Classical Heisenberg spins on the Kekulé-distorted honeycomb lattice, with J₁, J₂, J₃ and J₄

The infinite Kekulé-distorted honeycomb lattice has sites (0,−2), (2,−2), (−2,0), (2,0), (−2,2), (0,2), repeated with periods (7,0) and (0,7), with metric R² = x² + xy + y². Each site has a classical unit vector S in three dimensions, and H = Σ J Sᵢ·Sⱼ, counting each pair once, with couplings labelled by symmetry class.

class | R² | example | pairs per site
1 | 4 | (2,0) to (0,2) | 1
2 | 9 | (2,0) to (5,0) | 1/2
3 | 12 | (−2,0) to (0,2) | 1
4 | 16 | (−2,0) to (2,0) | 1/2

Bound the ground-state energy per site, E₀, for (J₁, J₂, J₃, J₄) = (10, 8, 3, 9), (−6, 3, 4, −2), (−12, 6, 3, −5) and (3, 1, 2, −1).

Decimal bounds are rounded outwards (lower ones down, upper ones up). Gaps come from the printed bounds.

The Luttinger–Tisza method relaxes |S| = 1 on every site to ⟨|S|²⟩ = 1 on average. The energy is then a quadratic form in Fourier modes, so E₀ ≥ min λ(k), where λ is the lowest eigenvalue of Λ = ½ Σ J e^(ik·r), summed over the separations r from one sublattice to another. Here k·r = ux + vy, and the sublattices are those of (0,2), (2,0), (0,−2), (−2,0), (2,−2) and (−2,2). The nonzero upper entries are
Λ₁₂ = (1/2)J₁ e^(i(2u−2v))
Λ₁₃ = (1/2)J₂ e^(3iv) + (1/2)J₄ e^(−4iv)
Λ₁₄ = Λ₂₃ = (1/2)J₃ e^(i(−2u−2v))
Λ₁₅ = (1/2)J₃ e^(i(2u−4v))
Λ₁₆ = (1/2)J₁ e^(−2iu)
Λ₂₄ = (1/2)J₂ e^(3iu) + (1/2)J₄ e^(−4iu)
Λ₂₅ = (1/2)J₁ e^(−2iv)
Λ₂₆ = (1/2)J₃ e^(i(−4u+2v))
Λ₃₄ = (1/2)J₁ e^(i(−2u+2v))
Λ₃₅ = (1/2)J₁ e^(2iu)
Λ₃₆ = (1/2)J₃ e^(i(−2u+4v))
Λ₄₅ = (1/2)J₃ e^(i(4u−2v))
Λ₄₆ = (1/2)J₁ e^(2iv)
Λ₅₆ = (1/2)J₂ e^(i(3u−3v)) + (1/2)J₄ e^(i(−4u+4v))

Symmetric points of the zone, with some exact eigenvalues, are:
k₁ = (0°, 0°): (J₁ − J₂ − J₃ − J₄)/2 (×2), (2J₃ − 2J₁ − J₂ − J₄)/2, (J₂ + J₄ − J₁ − J₃)/2 (×2), (2J₁ + J₂ + 2J₃ + J₄)/2
k₂ = (25.7°, 0°): (J₄ − J₁ − J₂ − J₃)/2, (J₁ + J₂ − J₃ − J₄)/2, and four more
k₃ = (−17.1°, 17.1°)

For (10, 8, 3, 9), in terms of each class's mean C = ⟨Sᵢ·Sⱼ⟩, the energy per site is E = 10C₁ + 4C₂ + 3C₃ + (9/2)C₄ ≥ −43/2. A squared sum of the spins a, b, c, … of a cluster is never negative, and averaging it over the cluster's symmetry images constrains these means. Brackets give the classes of its pairs. Elaborate squares can do better than simple ones, but are listed only where they match the best bound from λ.
On the triangle a (2,0), b (−2,2), c (0,2) [ac, bc in class 1; ab in 3], ⟨|a + b + 2c|²⟩ = 6 + 8C₁ + 2C₃, so L₁ = 3 + 4C₁ + C₃ ≥ 0.
On the right triangle a (−2,0), b (2,0), c (0,2) [bc in 1; ac in 3; ab in 4], ⟨|a + 2b + c|²⟩ = 6 + 4C₁ + 2C₃ + 4C₄, so L₂ = 3 + 2C₁ + C₃ + 2C₄ ≥ 0. So E + 31/2 = 2L₁ + L₂ + 4(1 + C₂) + (5/2)(1 + C₄) ≥ 0.
In floating point, λ = −31/2, −11.6871, −9.9711 at the symmetric points. The least found is −31/2, at k₁.
Collinear spins at azimuth k·r + φ on the site at r (one φ for each sublattice), with k = (0°, 0°), φ = (0°, 180°, 180°, 0°, 0°, 180°), all at polar angle 90° (as whenever none is given), have C = (−1, −1, 1, −1) and E = −31/2. So E₀ = −31/2. Relative to the size of the upper bound, the gaps were 39% (bonds) and 0 (squares). The lower bound used only ⟨|S|²⟩ = 1, so it holds for every mode. The uniform mode has eigenvalue 43/2, so at magnetization M, E ≥ −31/2 + 37M², and a field h ≥ 74, which adds −hM, saturates the spins.

For (−6, 3, 4, −2), E = −6C₁ + (3/2)C₂ + 4C₃ − C₄ ≥ −25/2.
On a (−2,0), b (2,0), c (−2,2), d (0,2) [ac, bd, cd in 1; ad, bc in 3; ab in 4], ⟨|b + 2c − a − 2d|²⟩ = 10 − 16C₁ + 8C₃ − 2C₄, so L₃ = 5 − 8C₁ + 4C₃ − C₄ ≥ 0.
On a (0,−2), b (−2,0), c (2,0), d (−2,2), e (0,2) [ab, bd, ce, de in 1; ac, ad, be, cd in 3; ae, bc in 4], ⟨|a − b + c + 2d − e|²⟩ = 8 − 12C₁ + 12C₃ − 4C₄, so L₄ = 2 − 3C₁ + 3C₃ − C₄ ≥ 0. So E + 11/2 = (1/2)L₃ + (2/3)L₄ + (3/2)(1 + C₂) + (1/6)(1 + C₄) ≥ 0.
Here λ = −11/2, −4.6240, −3.8581 at the symmetric points. The least found is −11/2, at k₁.
Coplanar spins with k = (0°, 0°), φ = (0°, −60°, 180°, 120°, −120°, 60°) have C = (1/2, −1, −1/2, −1) and E = −11/2. So E₀ = −11/2. The gaps were 127% (bonds) and 0 (squares).

For (−12, 6, 3, −5), E = −12C₁ + 3C₂ + 3C₃ − (5/2)C₄ ≥ −41/2. Better, E + 29/2 = (3/4)L₃ + 6(1 − C₁) + 3(1 + C₂) + (7/4)(1 − C₄) ≥ 0.
Here λ = −17/2, −13, −13.2096 at the symmetric points. The least found is −13.2096, at k₃. A grid of N steps along each reciprocal period misses at most B(2π/N)²/8, where B sums bounds on Λ's second derivatives in those phases. With B = 242/49, the grids N = 8, 64, 8192 (refined only where needed, in interval arithmetic) have the least λ = −13.1721, −13.2088, −13.20957, and so prove E₀ ≥ −13.56, −13.2148, −13.2096, in 0.1 s.
Coplanar spins with k = (34.3°, 17.1°), φ = (0°, −25.1°, 77.8°, 102.9°, 0°, 77.8°) have C = (0.98714, −0.63203, 1.00000, 0.98713) and E ≤ −13.2095. So −13.2096 ≤ E₀ ≤ −13.2095. The gaps were 55% (bonds), 9.8% (squares) and 0.00076% (Luttinger–Tisza, all from the grid and rounding).

For (3, 1, 2, −1), E = 3C₁ + (1/2)C₂ + 2C₃ − (1/2)C₄ ≥ −6.
On (2,−2), (−2,0), (0,2) [all pairs in class 3], ⟨|a + b + c|²⟩ = 3 + 6C₃, so L₅ = 1 + 2C₃ ≥ 0.
On the sites of L₁, L₆ = ⟨|a + b + c|²⟩ = 3 + 4C₁ + 2C₃ ≥ 0. So E + 7/2 = (1/4)L₅ + (3/4)L₆ + (1/2)(1 + C₂) + (1/2)(1 − C₄) ≥ 0.
Here λ = −5/2, −7/2, −3.2913 at the symmetric points. The least found is −7/2, at k₂.
Coplanar spins with k = (17.1°, −17.1°), φ = (0°, 160.5°, −79.5°, −120°, 17.1°, 143.4°) have C = (−0.49098, −0.65474, −0.50000, 0.98195) and E ≤ −3.2912. Noncoplanar spins, optimized in the 24-site cell with periods (14,0), (0,14) (directions not listed), have C = (−0.49999997, −1, −0.49999997, 1) and E ≤ −3.4999. So −7/2 ≤ E₀ ≤ −3.4999. The gaps were 71% (bonds) and 0.0029% (squares, at the level of rounding).